A wire network of seven cells at flux 1/6 per square

· · · 1 ·
2 3 · 4 ·
5 5 5 4 ·
5 · · 6 6
7 7 · 6 6

Equal digits mark the unit squares of one cell, and thin wires follow the cells' outlines. With f = 1/6 flux quanta per square, bound the lowest eigenvalue λ of (−i d/ds − a)², where a is the vector potential along a wire and junctions are Kirchhoff. In a superconductor, λ sets the Little–Parks shift of Tc.

Bounds are rounded outwards (lower ones down, upper ones up). Percentages come from the printed bounds.

From the picture's lower left corner, the junctions are at A(1, 4), B(3, 4), C(4, 4), D(0, 3), E(1, 3), F(2, 3), G(3, 3), H(3, 2), I(4, 2), J(0, 1), K(1, 1). A ring of length P whose flux is δ from an integer costs at least (2πδ/P)². Share out each wire's kinetic energy among rings:

cells enclosed | wires | P | flux | level | share | share×level ≥
1 | BC BC′ | 4 | 1/6 | π²/144 | 1/2 | 0.0342
2 | AD AE DE | 4 | 1/6 | π²/144 | 1/4 | 0.0171
3 | AE AF EF | 4 | 1/6 | π²/144 | 1/4 | 0.0171
4 | BC BG CI GH HI | 6 | 1/3 | π²/81 | 1/4 | 0.0304
5 | DE DJ EF FG GH HK JK | 10 | 2/3 | π²/225 | 1/2 | 0.0219
6 | HI HI′ | 8 | 2/3 | π²/144 | 1/2 | 0.0342
7 | JK JK′ | 6 | 1/3 | π²/81 | 1/4 | 0.0304
2, 3 | AD AF DE EF | 6 | 1/3 | π²/81 | 1/4 | 0.0304
2, 3, 5, 7 | AD AF DJ FG GH HK JK′ | 16 | 4/3 | π²/576 | 1/4 | 0.0042
1, 2, 3, 4, 5 | AD AF BC′ BG CI DJ FG HI HK JK | 18 | 3/2 | π²/324 | 1/4 | 0.0076

No wire's shares may exceed 1 in all, and each wire collects share×level from every ring through it. The phase θ is for later.

wire | cells beside it | ℓ | θ = 2πf∫x dy | share used | cost per probability
AD | 2 | 2 | 0 | 1 | 0.0171 + 0.0304 + 0.0042 + 0.0076 = 0.0593
AE | 2, 3 | 1 | −π/3 | 1/2 | 0.0171 + 0.0171 = 0.0342
AF | 3 | 2 | −2π/3 | 1 | 0.0171 + 0.0304 + 0.0042 + 0.0076 = 0.0593
BC | 1, 4 | 1 | 0 | 3/4 | 0.0342 + 0.0304 = 0.0646
BC′ | 1 | 3 | −π/3 | 3/4 | 0.0342 + 0.0076 = 0.0418
BG | 4 | 1 | −π | 1/2 | 0.0304 + 0.0076 = 0.0380
CI | 4 | 2 | −8π/3 | 1/2 | 0.0304 + 0.0076 = 0.0380
DE | 2, 5 | 1 | 0 | 1 | 0.0171 + 0.0219 + 0.0304 = 0.0694
DJ | 5 | 2 | 0 | 1 | 0.0219 + 0.0042 + 0.0076 = 0.0337
EF | 3, 5 | 1 | 0 | 1 | 0.0171 + 0.0219 + 0.0304 = 0.0694
FG | 5 | 1 | 0 | 1 | 0.0219 + 0.0042 + 0.0076 = 0.0337
GH | 4, 5 | 1 | −π | 1 | 0.0304 + 0.0219 + 0.0042 = 0.0565
HI | 4, 6 | 1 | 0 | 1 | 0.0304 + 0.0342 + 0.0076 = 0.0722
HI′ | 6 | 7 | 4π/3 | 1/2 | 0.0342
HK | 5 | 3 | −π/3 | 1 | 0.0219 + 0.0042 + 0.0076 = 0.0337
JK | 5, 7 | 1 | 0 | 1 | 0.0219 + 0.0304 + 0.0076 = 0.0599
JK′ | 7 | 5 | 2π/3 | 1/2 | 0.0304 + 0.0042 = 0.0346

The cheapest wire bounds the whole, so λ ≥ 0.0337, set by DJ, FG and HK. From above, London's trial state has constant modulus. If its phase winds (0, 0, 0, 0, 1, 1, 0) times around the cells, its loop currents 2πj obey Kirchhoff's equations, with lengths as resistances and winding − flux as the source:

4j₁ − j₄ = −1/6
4j₂ − j₃ − j₅ = −1/6
−j₂ + 4j₃ − j₅ = −1/6
−j₁ + 6j₄ − j₅ − j₆ = −1/3
−j₂ − j₃ − j₄ + 10j₅ − j₇ = 1 − 2/3
−j₄ + 8j₆ = 1 − 2/3
−j₅ + 6j₇ = −1/3

Thus j ≈ (−0.05595, −0.05157, −0.05157, −0.05714, 0.01195, 0.03452, −0.05356), and Σj×(right side) ≈ 0.07891. Times 4π², over the total length 35, this gives λ ≤ 0.08901. The windings (0, 0, 0, 0, 1, 0, 0) give the next-lowest value, 0.1554.

Solving on each wire gives an exact count. The levels below k² number Σ⌊kℓ/π⌋ plus the negative pivots of the Hermitian matrix with diagonal Σ cot kℓ and off-diagonals −Σexp(iθ)/sin kℓ.

Here every kℓ is below π, so only the pivots count.

k | pivots, A to K | count
0.2916 | 6.36, 7.50, 3.24, 5.84, 5.26, 4.50, 4.48, 4.29, 1.22, 3.54, 0.0070 | 0
0.2917 | 6.36, 7.50, 3.24, 5.84, 5.26, 4.50, 4.47, 4.28, 1.22, 3.54, −0.00030 | 1

The count gives 0.085030 ≤ λ ≤ 0.085089. The rings reach 40% of that upper bound, and London's exceeds it by 4.6%.

The three methods at this and other fields:

flux f | rings' bound, best shares | λ | London's bound | windings
1/16 | 0.0226 | 0.0357 to 0.0358 | 0.0365 | (0, 0, 0, 0, 0, 0, 0)
1/8 | 0.0382 | 0.0768 to 0.0769 | 0.0870 | (0, 0, 0, 0, 1, 1, 0)
1/6 | 0.0361 | 0.085030 to 0.085089 | 0.0891 | (0, 0, 0, 0, 1, 1, 0)
3/16 | 0.0325 | 0.0856 to 0.0857 | 0.103 | (0, 0, 0, 0, 1, 1, 0)
1/4 | 0.0375 | 0.0745 to 0.0746 | 0.151 | (0, 0, 0, 1, 1, 1, 1)
3/8 | 0.0470 | 0.107 to 0.108 | 0.207 | (0, 0, 0, 1, 2, 1, 1)
1/2 | 0.0205 | 0.0434 to 0.0435 | 0.187 | (0, 0, 1, 1, 2, 2, 1)